A correlation in the Ising ferromagnet in a field on a two-dimensional net with coordination 6

The infinite net has sites A, B, C and D in each cell (x,y). The bonds are A–A(0,1), A–B, A–B(0,−1), A–B(0,1), A–D(−1,0), B–C, B–C(0,−1), B–C(0,1), C–D, C–D(0,−1), C–D(0,1), D–D(0,1) and their translates, where a bare letter means cell 0. Each site has a spin + or −, and δᵢⱼ is 1 for equal spins and 0 otherwise, while uᵢ is 1 for + and 0 for −. The Boltzmann weight has a factor (4/3)^δᵢⱼ for each bond and (5/3)^uᵢ for each site. Up to a shift of the energy's zero, that is H = −ΣJσᵢσⱼ − hΣσᵢ with βJ = 0.144 and βh = 0.255. Bound ⟨δᵢⱼ⟩ on sites A and D(−1,0), averaged over the lattice's symmetries, in any periodic Gibbs state.

Bounds are rounded outwards (lower ones down, upper ones up), and the gaps between them come from the printed numbers.

Averaging over lattice symmetries keeps a state Gibbs. In a Gibbs state any finite set of free sites has Boltzmann probabilities given its boundary (the Dobrushin–Lanford–Ruelle equations), but the boundary's distribution is unknown. So any quantity's average lies between its least and greatest conditional mean, and terms that average to zero by symmetry may be added to it first. The tables give these conditional means, with one boundary state for each distinct row of means, and in each ⟨X⟩ is the wanted average.

Let site 0 = A be free, with the boundary 1 = A(0,1), 2 = A(0,−1), 3 = B, 4 = B(0,−1), 5 = B(0,1), 6 = D(−1,0). Take X = δ₀₆, Y = u₀, V = (u₁ + u₂ + u₆)/3 and W = (u₁ + u₂)/2. By symmetry ⟨Y⟩ = ⟨V⟩ and ⟨Y⟩ = ⟨W⟩.
boundary | odds +:− | X | Y | V | W | X + (6/7)(Y − V) − (1/11)(Y − W) | X + (5/3)(Y − V) − (5/4)(Y − W)
++++++ | 20480:2187 | 0.9035 | 0.9035 | 1 | 1 | 0.830 | 0.863
+++++− | 1280:243 | 0.1596 | 0.8404 | 2/3 | 1 | 0.3230 | 0.649
++++−+ | 1280:243 | 0.8404 | 0.8404 | 1 | 1 | 0.718 | 0.774
++++−− | 80:27 | 27/107 | 80/107 | 2/3 | 1 | 0.345 | 0.703
+++−−+ | 80:27 | 80/107 | 80/107 | 1 | 1 | 0.554 | 0.643
+++−−− | 5:3 | 3/8 | 5/8 | 2/3 | 1 | 0.373 | 0.774
++−−−+ | 5:3 | 5/8 | 5/8 | 1 | 1 | 0.338 | 0.469
++−−−− | 15:16 | 16/31 | 15/31 | 2/3 | 1 | 0.406 | 0.857
+−++++ | 1280:243 | 0.84045 | 0.84045 | 2/3 | 1/2 | 0.958 | 0.705
+−+++− | 80:27 | 27/107 | 80/107 | 1/3 | 1/2 | 0.585 | 0.633
+−++−+ | 80:27 | 80/107 | 80/107 | 2/3 | 1/2 | 0.795 | 0.573
+−++−− | 5:3 | 3/8 | 5/8 | 1/3 | 1/2 | 0.614 | 0.705
+−+−−+ | 5:3 | 5/8 | 5/8 | 2/3 | 1/2 | 0.578 | 0.399
+−+−−− | 15:16 | 16/31 | 15/31 | 1/3 | 1/2 | 0.647 | 0.787
+−−−−+ | 15:16 | 15/31 | 15/31 | 2/3 | 1/2 | 0.329 | 0.199
+−−−−− | 135:256 | 256/391 | 135/391 | 1/3 | 1/2 | 0.679 | 0.86804
−−++++ | 80:27 | 80/107 | 80/107 | 1/3 | 0 | 1.035 | 0.504
−−+++− | 5:3 | 3/8 | 5/8 | 0 | 0 | 0.854 | 0.635
−−++−+ | 5:3 | 5/8 | 5/8 | 1/3 | 0 | 0.818 | 0.330
−−++−− | 15:16 | 16/31 | 15/31 | 0 | 0 | 0.887 | 0.718
−−+−−+ | 15:16 | 15/31 | 15/31 | 1/3 | 0 | 0.569 | 0.130
−−+−−− | 135:256 | 256/391 | 135/391 | 0 | 0 | 0.919 | 0.799
−−−−−+ | 135:256 | 135/391 | 135/391 | 1/3 | 0 | 0.324 | −0.066
−−−−−− | 1215:4096 | 0.7712 | 0.2288 | 0 | 0 | 0.947 | 0.867
X + (6/7)(Y − V) − (1/11)(Y − W) is least at +++++−, so ⟨X⟩ ≥ 0.3230. X + (5/3)(Y − V) − (5/4)(Y − W) is greatest at +−−−−−, so ⟨X⟩ ≤ 0.8681.

Using every such identity gives a linear program for the boundary states' probabilities. Each row below adds one set of free sites, which replaces any that it contains. Gaps are relative to |⟨δᵢⱼ⟩ − 1/2|, the distance from random states, which is 0.233 at the last row's midpoint.
region added | unknowns | ⟨δᵢⱼ⟩ ≥ | ⟨δᵢⱼ⟩ ≤ | gap | time
each single site | 80 | 0.621 | 0.822 | 86% | 0.02 s
A, A(0,1) | 176 | 0.661 | 0.782 | 52% | 0.03 s
A, B | 280 | 0.694 | 0.775 | 35% | 0.04 s
B(0,−1), A | 792 | 0.712 | 0.752 | 17% | 0.8 s
B(0,−1), A, B | 648 | 0.717 | 0.751 | 15% | 0.7 s
A, A(0,1), A(0,2) | 1,056 | 0.720 | 0.746 | 11% | 2 s
A, B, C, D | 1,344 | 0.721 | 0.744 | 9.9% | 3 s

In row 5, the range is [0.179, 0.891] from one region and its own symmetries alone, [0.602, 0.840] with identities between single sites and [0.714, 0.756] with those between pairs. Using translations as the only lattice symmetry gives [0.263, 0.855]. The largest shifts, in total variation, that each neighbour alone can cause in a site's distribution sum to as much as 6×35/248 ≈ 0.847, so Dobrushin's criterion proves the Gibbs state unique. With the weight (4/3)^(δᵢⱼ) changed to w^(δᵢⱼ), row 5 gives [0.570, 0.581] at w = 11/10, [0.618, 0.647] at w = 6/5, [0.918, 0.928] at w = 5/3 and [0.130, 0.995] at w = 5/2.